Anisotropic Rabi model: bounds on ⟨σz⟩

A doublet (σz = ±1, σ₊ = σ₋† = |↑⟩⟨↓|) couples to an untruncated oscillator a. In units of a's quantum,
H = a†a + 0.5σz + 0.6(aσ₊ + a†σ₋) + (a†σ₊ + aσ₋).
Enclose ⟨σz⟩ in the lowest of the states that H connects to |0,↓⟩ (no quanta).

Bounds are rounded outwards (lower ones down, upper ones up), and pivots are rounded down. Widths come from the printed numbers.

aσ₊ annihilates |0,↓⟩, and a†σ₊ and a†σ₋ alternately generate |0,↓⟩, |1,↑⟩, |2,↓⟩, |3,↑⟩, |4,↓⟩, …. In this chain d(n) = ⟨n|H|n⟩ and β(n) = ⟨n−1|H|n⟩², counting sites from 0.
|2j,↓⟩: d(2j) = 2j − 0.5, β(2j) = 0.36(2j).
|2j+1,↑⟩: d(2j+1) = (2j+1) + 0.5 = 2j + 1.5, β(2j+1) = 2j+1.
Thus d = −0.5, 1.5, 1.5, 3.5, 3.5, 5.5, 5.5, 7.5, … and β = 0, 1, 0.72, 3, 1.44, 5, 2.16, 7, ….

The lowest state is a trial state for H + εσz, whose lowest level therefore obeys E(ε) ≤ E(0) + ε⟨σz⟩. So E(0) is needed from above, and E(±ε) from below. The state ψ = (100, −48, 23, −10, 3, −1) has Σψ² = 12943 and Σdψ² = −5000 + 3456 + 793.5 + 350 + 31.5 + 5.5 = −363.5, and the links subtract 2(4800√1 + 1104√0.72 + 230√3 + 30√1.44 + 3√5) ≥ 12355.7, so ⟨H⟩ ≤ (−363.5 − 12355.7)/12943 ≤ −0.9827. Its own value of σz, (−10000 + 2304 − 529 + 100 − 9 + 1)/12943 ≈ −0.628, is no bound.

For ε = 0.05, d(2j) = 2j − 0.55 and d(2j+1) = 2j + 1.55. For any weight q > 0, a link can lower the energy by at most qψ(n)² + (β/q)ψ(n−1)², by a completed square. So H ≥ diag R, with R(n) = d(n) − q(n) − β(n+1)/q(n+1) and q(0) = 0. The weights q(2j) = 0.8(2j) and q(2j+1) = 0.8(2j+1) give
R(2j) = 2j − 0.55 − 0.8(2j) − 1.25 = 0.4j − 1.8,
R(2j+1) = 2j + 1.55 − 0.8(2j+1) − 0.45 = 0.4j + 0.3.
Beyond site 5, R(n) ≥ R(6) = −0.6 ≥ x = −1.0148, so there the pivots of H − x, eliminated inwards by p(n) = d(n) − x − β(n+1)/p(n+1), are at least q(n). From q(6) = 4.8, rounding down:
p(5): 6.5648 − 2.16/4.8 → 6.1148
p(4): 4.4648 − 5/6.1148 → 3.6471
p(3): 4.5648 − 1.44/3.6471 → 4.1699
p(2): 2.4648 − 3/4.1699 → 1.7453
p(1): 2.5648 − 0.72/1.7453 → 2.1522
p(0): 0.4648 − 1/2.1522 → 0.0001
All are positive, so E(0.05) ≥ −1.0148.

For ε = −0.05, d(2j) = 2j − 0.45 and d(2j+1) = 2j + 1.45. The same q gives R(2j) = 0.4j − 1.7 and R(2j+1) = 0.4j + 0.2. Beyond site 5, R(n) ≥ R(6) = −0.5 ≥ x = −0.9523, and from q(6) = 4.8:
p(5): 6.4023 − 2.16/4.8 → 5.9523
p(4): 4.5023 − 5/5.9523 → 3.6622
p(3): 4.4023 − 1.44/3.6622 → 4.009
p(2): 2.5023 − 3/4.009 → 1.7539
p(1): 2.4023 − 0.72/1.7539 → 1.9917
p(0): 0.5023 − 1/1.9917 → 0.0002
So E(−0.05) ≥ −0.9523.

Hence ⟨σz⟩ ≥ (−1.0148 + 0.9827)/0.05 = −0.642 and ⟨σz⟩ ≤ (−0.9827 + 0.9523)/0.05 = −0.608. With more digits in the energies:
last site kept | ε | lower | upper | width/range of σz
2 | ±0.1 | −1.17 | −0.06 | 0.56
2 | ±0.01 | −6.0 | 4.7 | 5.4
2 | ±0.001 | −54 | 53 | 54
5 | ±0.1 | −0.649 | −0.601 | 0.024
5 | ±0.01 | −0.633 | −0.618 | 0.0075
5 | ±0.001 | −0.673 | −0.579 | 0.047
10 | ±0.1 | −0.648 | −0.601 | 0.024
10 | ±0.01 | −0.6281 | −0.6234 | 0.0024
10 | ±0.001 | −0.62597 | −0.62550 | 2.4e-4

The curvature −E″(0) ≈ 0.46 adds about 0.46|ε| to the width at small ε, while errors in the energies are divided by |ε|. From the row with last site 10 and ε = ±0.001, −0.62597 ≤ ⟨σz⟩ ≤ −0.62550.